Pairing of 19 active spin-½ fermions in an evenly spaced ladder of 10-fold levels: quasi-spin bounds

The model keeps five levels at ε = 0, 1, 2, 3, 4 (in model units), with room for 5, 5, 5, 5, 5 time-reversed pairs. Of the 19 spin-½ fermions, one in level 2 stays unpaired (seniority 1), and its fixed energy 1 is left out. With p_j pairs in level j, and S₊ = Σ S_j₊ creating a pair in any state,
H = 2 p₂ + 4 p₃ + 6 p₄ + 8 p₅ − G S₊S₋, G = 0.08.
Bound the lowest energy E in this sector.

Bounds are rounded outwards (lower ones down, upper ones up), and the terms that go into them to the safe side. Gaps come from the printed numbers, unless stated otherwise.

Blocking leaves Ω = 5, 4, 5, 5, 5 places for 9 pairs. The levels are quasi-spins 5/2, 2, 5/2, 5/2, 5/2, with S_j₊S_j₋ = p_j(Ω_j − p_j + 1). The Fermi sea p = (5, 4, 0, 0, 0) gives E ≤ 8 − 0.08·(5·1 + 4·1) = 7.28. The total quasi-spin is ≤ 12, so its Casimir gives S₊S₋ ≤ 9·16 = 144 and E ≥ 8 − 0.08·144 = −3.52. The state φ that attains 144 fills each level to 3/8, and has energy (3/8)·98 − 11.52 ≤ 25.230.

Schur complement. The state φ draws 9 of 24 places without replacement, so its energy variance is (9·15/23)·[596/24 − (98/24)²] ≤ 47.8941. Orthogonal to φ the quasi-spin is ≤ 11, so S₊S₋ ≤ 8·15 and H ≥ 8 − 0.08·120 = −1.6. The lower root of (25.23 − E)(−1.6 − E) = 47.8941 gives E ≥ −3.280.

Cauchy–Schwarz. With weights w = 0.28, 0.3, 0.24, 0.11, 0.07 of sum 1, S₊S₋ ≤ Σ S_j₊S_j₋/w_j, so H ≥ Σ f_j(p_j) with convex f_j:
f₁ = −(0.08/0.28) p(6 − p), increments −1.429, −0.857, −0.286, 0.286, 0.857
f₂ = 2 p − (0.08/0.3) p(5 − p), increments 0.933, 1.467, 2.000, 2.533
f₃ = 4 p − (0.08/0.24) p(6 − p), increments 2.333, 3.000, 3.667, 4.333, 5.000
f₄ = 6 p − (0.08/0.11) p(6 − p), increments 2.364, 3.818, 5.273, 6.727, 8.182
f₅ = 8 p − (0.08/0.07) p(6 − p), increments 2.286, 4.571, 6.857, 9.143, 11.429
The 9 smallest increments end at 2.286 (next: 2.333) and give p = (5, 3, 0, 0, 1), so E ≥ −1.4286 + 4.4 + 0 + 0 + 2.2857 ≥ 5.257.

Barta. No off-diagonal element of H is positive, so E is at least the least local energy Hψ/ψ of any ψ > 0. With the amplitude Π x_j^p_j on each placement of the 9 pairs, Hψ/ψ = Σ 2ε_j p_j − G[9 + (Σ p_j/x_j)(Σ (Ω_j − p_j) x_j)]. For x = 1, 0.913, 0.214, 0.147, 0.109, the five lowest of the 505 fillings p and the highest are
(0, 0, 5, 4, 0): 44 − 0.08·(9 + 50.5754·9.344) ≥ 5.473
(5, 4, 0, 0, 0): 8 − 0.08·(9 + 9.3812·2.35) ≥ 5.516
(5, 0, 4, 0, 0): 16 − 0.08·(9 + 23.6916·5.146) ≥ 5.526
(0, 0, 5, 3, 1): 46 − 0.08·(9 + 52.947·9.382) ≥ 5.540
(0, 0, 0, 4, 5): 64 − 0.08·(9 + 73.0825·9.869) ≥ 5.579
(0, 4, 0, 0, 5): 48 − 0.08·(9 + 50.2528·6.805) ≥ 19.922
So E ≥ 5.473.

Pair vibrations (RPA). Close the lowest two levels, with nine pairs and energy 8. Let b = S_j₋/√Ω_j above and S_j₊/√Ω_j below. Then b†b is at most the number of excitations and [b, b†] ≤ 1, so Bogoliubov's sum of squares for true bosons, if stable, still bounds H from below. Give the bosons the coupling 0.075, and bound the other 0.005 of G by the Casimir. The modes solve
5/z + 4/(z − 2) + 5/(4 − z) + 5/(6 − z) + 5/(8 − z) = 1/0.075.
At z = 2.8728 the left side is at most 1.74047 + 4.58296 + 4.43578 + 1.59888 + 0.97520 < 1/0.075, so this chemical potential is stable, and the roots below that are ≤ 0.3882 and 2.8728. Their shifts from the closed levels give the zero-point energy, so E ≥ 8 − (0.3882 − 0) − (2.8728 − 2) − 0.005·144 ≥ 6.019.

The projected BCS state (S₁₊ + 0.49 S₂₊ + 0.044 S₃₊ + 0.022 S₄₊ + 0.015 S₅₊)⁹|blocked⟩/9! has a squared norm of about 0.00433, the t⁹ coefficient of (1 + t)⁵ (1 + 0.2401 t)⁴ (1 + 0.001936 t)⁵ (1 + 0.000484 t)⁵ (1 + 0.000225 t)⁵. It has ⟨p⟩ ≈ 4.94, 3.81, 0.178, 0.0451, 0.0210 and, from unrounded values, Σ 2ε_j⟨p_j⟩ ≤ 8.77649 and ⟨S₊S₋⟩ ≥ 23.55064, so E ≤ 8.77649 − 0.08·23.55064 ≤ 6.8925. Barta's least and greatest local energies Hψ/ψ for a converged ψ > 0 (505 components, 30 ms) give 6.8669 ≤ E ≤ 6.8670, with ⟨p⟩ ≈ 4.94, 3.78, 0.207, 0.0504, 0.0222. That upper bound is a gain of 0.413 on the sea, of which this projected state misses 6.2%.

The column G = 0.08 gives the gap from each lower bound above to 6.8670, as a share of that gain. The other two use their own gains, and retuned, unrounded bounds.
method | G = 0.02 | G = 0.08 | G = 0.32 | time
Casimir | 18627% | 2515% | 110% | <1 ms
Schur | 26418% | 2457% | 83% | <1 ms
Cauchy–Schwarz | 1402% | 390% | 51% | 40 ms
Barta | 647% | 338% | 11% | 50 ms
bosons | 1.6% | 205% | 64% | 80 ms